The occupation of π₆ in 1,3-dimethylimidazolium from energy bounds alone

1,3-Dimethylimidazolium, C₅H₉N₂⁺, has the SMILES Cn1cc[n+](C)c1, whose order numbers its heavy atoms. Its heavy atoms are held planar, with these (x, y, z) in Å and their images under x → −x and y → −y: C1 (0, −2.48, −0.46), N2 (0, −1.09, 0.01), C3 (0, −0.68, 1.33), C7 (0, 0, −0.77), H on C1 (−0.89, −2.99, −0.09), H on C1 (0, −2.49, −1.55). The other hydrogens lie on the outer bisectors, with C–H = 1.09 Å. π means odd in x. Ĥ is the Coulomb Hamiltonian of 8 of its 10 valence π electrons (44 electrons in all are frozen) in 8 orbitals: π₂² π₃² π₄² π₅² of Hartree–Fock (RHF) in cc-pVDZ, and the 4 virtual π combinations closest to the STO-3G space. Its rounded integrals define a finite-basis problem, not the continuum one. Energies are in mEh, with totals counted from E(RHF) = −303.294 Eh. The Fock levels are π₂ −785 (32% on H), π₃ −715 (36% on H), π₄ −595 (33% each on N2 and N5), π₅ −523 (35% each on C3 and C4), π₆ 48 (53% on C7), π₇ 118 (44% each on C3 and C4), π₈ 472 and π₉ 472. Percentages are uncertified weights of orbitals on atoms (all H together) and, below, of vectors in excitations i → a of the RHF determinant (only the largest are listed).

ψ is the lowest of 900 ¹A₁ states (in C₂v), and A is the occupation of π₆, the number of electrons in that orbital. Operators are projected on these states. Enclose ⟨A⟩ in ψ from the concavity of the lowest energy of Ĥ + λA, using a sharp floor under the second level and these trial states, found anew at each λ in fixed orbitals: configuration interaction truncated by excitation rank. Bounds are rounded outwards. Widths are taken from the printed bounds; other table entries, intermediate steps and diagnostics use unrounded values.

As exceptions, the worked example's bounds on ⟨A⟩, its δ, each λ* and ratios quoted in the text come from the printed numbers. The Ritz bound U is rounded up, and Temple's L down.

The RHF value is 0. A's spectrum lies between A₋ = 0 and A₊ = 2. With ψ as a trial state, the lowest ¹A₁ level of Ĥ + λA obeys E₀(λ) ≤ E₀(0) + λ⟨A⟩. So ⟨A⟩ is enclosed by a Ritz bound U ≥ E₀(0) and Temple's L = E − σ²/(β − E) ≤ E₀(±λ), where E and σ are a trial state's mean energy and spread. β is the second level (at λ = 0, 73% π₅ → π₆) rounded down, and is proved by an untimed Cholesky factorization after lifting the lowest state. λ is in mEh.

CISDT (289 functions) has U = −46.98. At λ = 500, L = −39.031 − 45.081²/(422 + 39.031) ≈ −43.44, so ⟨A⟩ ≥ (−43.44 + 46.98)/500 ≈ 0.00. At λ = −100, L = −50.891 − 57.110²/(178 + 50.891) ≈ −65.15, so ⟨A⟩ ≤ (−46.98 + 65.15)/100 ≈ 0.19.
λ | E | σ | β | L | ⟨A⟩
−500 | −325.04 | 132 | −238 | −524.92 | ≤ 0.96
−200 | −57.85 | 65.0 | 75 | −89.69 | ≤ 0.22
−100 | −50.89 | 57.1 | 178 | −65.15 | ≤ 0.19
−50 | −48.71 | 54.7 | 227 | −59.58 | ≤ 0.26
−20 | −47.63 | 53.6 | 256 | −57.10 | ≤ 0.51
0 | −46.98 | 52.9 | 274 | −55.71 | –
100 | −44.39 | 50.2 | 355 | −50.72 | ≥ −0.04
200 | −42.52 | 48.4 | 397 | −47.85 | ≥ −0.01
500 | −39.03 | 45.1 | 422 | −43.44 | ≥ 0.00
1000 | −36.13 | 42.5 | 431 | −40.00 | ≥ 0.00
2000 | −33.61 | 40.4 | 436 | −37.09 | ≥ 0.00

Summed over excited states, the uncertified curvature −E₀″(0) is χ = 2×0.0661²/759 (36% π₅² → π₇²) + 2×0.0670²/840 (62% π₄ → π₉) + 2×0.0770²/853 (41% π₄² → π₆²) + 2×0.127²/913 (44% π₄ π₅ → π₆ π₇) + … ≈ 0.000139. If the uncertainty δ = U − L(0) = 8.73 and χ stayed constant, ±λ would give a width of 2δ/λ + χλ, which is least, 0.099, at λ* = √(17.46/0.000139) ≈ 350. At the two best λ, though, E − L is 4.4 and 14. Of the actual 0.19, rounding aside, about 76% comes from the errors of L, 15% from curvature and the rest from the error of U. Upper bounds E cannot replace L: doing so at λ = ±20 would claim [0.0298, 0.0323], and miss the true 0.0337.

For each trial space, trying round λ in a range set by λ*, the excitation gap and A's spread, and with the width in units of 0.0337, the distance from RHF's 0 to the uncertified true 0.0337:
trial | dimension | ms each | δ | λ* | best λ tried | lower | upper | width
RHF | 1 | <0.1 | 200 | 1700 | 2000, −100 | A₋ | A₊ | 59
CISD | 81 | 0.3 | 9.2 | 360 | 1000, −100 | 0.00 | 0.20 | 5.9
CISDT | 289 | 3 | 8.7 | 350 | 500, −100 | 0.00 | 0.19 | 5.6
CISDTQ | 611 | 15 | 0.13 | 43 | ±50 | 0.028 | 0.042 | 0.42
CISDTQ5 | 819 | 38 | 0.11 | 40 | ±50 | 0.028 | 0.041 | 0.39
CISDTQ56 | 891 | 50 | 0.00040 | 2.4 | ±2 | 0.03335 | 0.03404 | 0.020

From CISDT to CISDTQ56, δ shrinks 22000-fold and the width 280-fold. The largest changes of occupation from RHF are π₃ −0.012, π₄ −0.022, π₅ −0.049, π₆ +0.034 and π₇ +0.043 (uncertified).